Thermal correlation of the spin-½ XY model on the prismatic pentagonal lattice with two types of bond at T = 5

The infinite prismatic pentagonal lattice has sites A, B and C in each cell (x,y). With a bare letter meaning cell 0, the bonds of type 1 are the translates of A–C(0,−1), B–C and C–C(1,0); those of type 2 are the translates of A–B and A–B(−1,0). Each site has Pauli matrices X, Y, Z, and H is the sum of −XᵢXⱼ − YᵢYⱼ over bonds of type 1 and (1/2) XᵢXⱼ + (1/2) YᵢYⱼ over bonds of type 2. Bound ⟨X₁X₂⟩, where spin 1 is on A and spin 2 is on C(0,−1), in any equilibrium state at temperature T = 5 that has all of H's symmetries.

Bounds are rounded outwards (lower ones down, upper ones up), unless marked "about". Gaps come from the printed numbers.

In equilibrium no local operator a can lower the free energy, which gives the energy–entropy balance ⟨a†[H,a]⟩/T ≥ ⟨a†a⟩ ln(⟨a†a⟩/⟨aa†⟩). The right side is convex, and so at least its tangent (1 + t)⟨a†a⟩ − c⟨aa†⟩ whenever c ≥ eᵗ.

Number the nearby sites 3 = B, 4 = B(−1,0), 5 = B(0,−1), 6 = C(1,−1), 7 = C(−1,−1). Then [H, X₁] = 2iZ₁Y₂ − iZ₁Y₃ − iZ₁Y₄ and [H, Z₁] = 2iY₁X₂ − 2iX₁Y₂ − iY₁X₃ + iX₁Y₃ − iY₁X₄ + iX₁Y₄, and so on. Symmetry, with complex conjugation, reduces the averages needed below to m₁ = ⟨X₁X₂⟩, m₂ = ⟨Z₁Z₂⟩, m₃ = ⟨X₂X₆⟩, m₄ = ⟨X₁X₅⟩, m₅ = ⟨X₁X₆⟩, m₆ = ⟨X₁X₃⟩ and m₇ = ⟨X₂X₃⟩. Each inequality is scaled to whole numbers.

For a lower bound:
a = Z₂ − iX₁Y₂ + iY₁X₂ − Z₁ has ⟨a†a⟩ = 4 − 8m₁ − 4m₂, ⟨aa†⟩ = 4 + 8m₁ − 4m₂ and ⟨a†[H,a]⟩ = −16 + 40m₁ + 16m₂ + 16m₃ − 8m₄ − 16m₅ − 8m₆ + 8m₇, and with t = 1, c = 11/4 gives −1 + 230m₁ + m₂ + 16m₃ − 8m₄ − 16m₅ − 8m₆ + 8m₇ ≥ 0.
The positive operator (1 − X₂X₆)(1 + X₁X₆) gives 1 − m₁ − m₃ + m₅ ≥ 0.
The positive operator (1 − X₂X₃)(1 + X₁X₃) gives 1 − m₁ + m₆ − m₇ ≥ 0.
Added with weights 1, 15, 8, these make 22 + 207m₁ + m₂ + m₃ − 8m₄ − m₅ ≥ 0. As no m exceeds 1 in size, m₁ ≥ −11/69, about −0.159.

For an upper bound:
a = X₂ + X₁ + iY₁Z₂ + iZ₁Y₂ has ⟨a†a⟩ = 4 + 8m₁ − 4m₂, ⟨aa†⟩ = 4 + 4m₂ and ⟨a†[H,a]⟩ = 8 + 24m₁ − 8m₂ + 16m₃ + 8m₄ + 16m₅ − 8m₆ − 8m₇, and with t = 3/2, c = 9/2 gives 12 − 19m₁ + 33m₂ + 4m₃ + 2m₄ + 4m₅ − 2m₆ − 2m₇ ≥ 0.
a = Z₂ + iX₁Y₂ − iY₁X₂ − Z₁ has ⟨a†a⟩ = 4 + 8m₁ − 4m₂, ⟨aa†⟩ = 4 − 8m₁ − 4m₂ and ⟨a†[H,a]⟩ = 16 + 40m₁ − 16m₂ + 16m₃ + 8m₄ + 16m₅ − 8m₆ − 8m₇, and with t = 2, c = 15/2 gives 53 − 190m₁ − 53m₂ + 8m₃ + 4m₄ + 8m₅ − 4m₆ − 4m₇ ≥ 0.
Added with weights 3, 2, these make 142 − 437m₁ − 7m₂ + 28m₃ + 14m₄ + 28m₅ − 14m₆ − 14m₇ ≥ 0. As no m exceeds 1 in size, m₁ ≤ 13/23, about 0.565.

Imposing this for every a on k connected sites, at 12 equally spaced t up to ±1.375, with stationarity and positive density matrices on k + 1 sites, is a semidefinite program. Gaps are relative to a 14-site cluster's uncertified 0.19.
k | shapes of k sites | unknown averages | m₁ ≥ | m₁ ≤ | gap | time
1 | 2 | 6 | −1.000 | 1.000 | 1053% | 0.1 s
2 | 3 | 16 | 0.041 | 0.367 | 172% | 0.2 s
3 | 5 | 154 | 0.111 | 0.280 | 89% | 2 s

At k = 3, the range is [−0.708, 0.708] without the balance inequalities, [0.099, 0.687] with only the negative t, [0.096, 0.281] with only the positive t, and [0.105, 0.291] with four t up to ±1.125. Leaving out stationarity gives [0.110, 0.281]. At other temperatures, with the t spaced to suit, it is [0.045, 0.055] at T = 20, [0.079, 0.119] at T = 10, [0.104, 0.547] at T = 5/2 and [0.037, 0.683] at T = 5/4.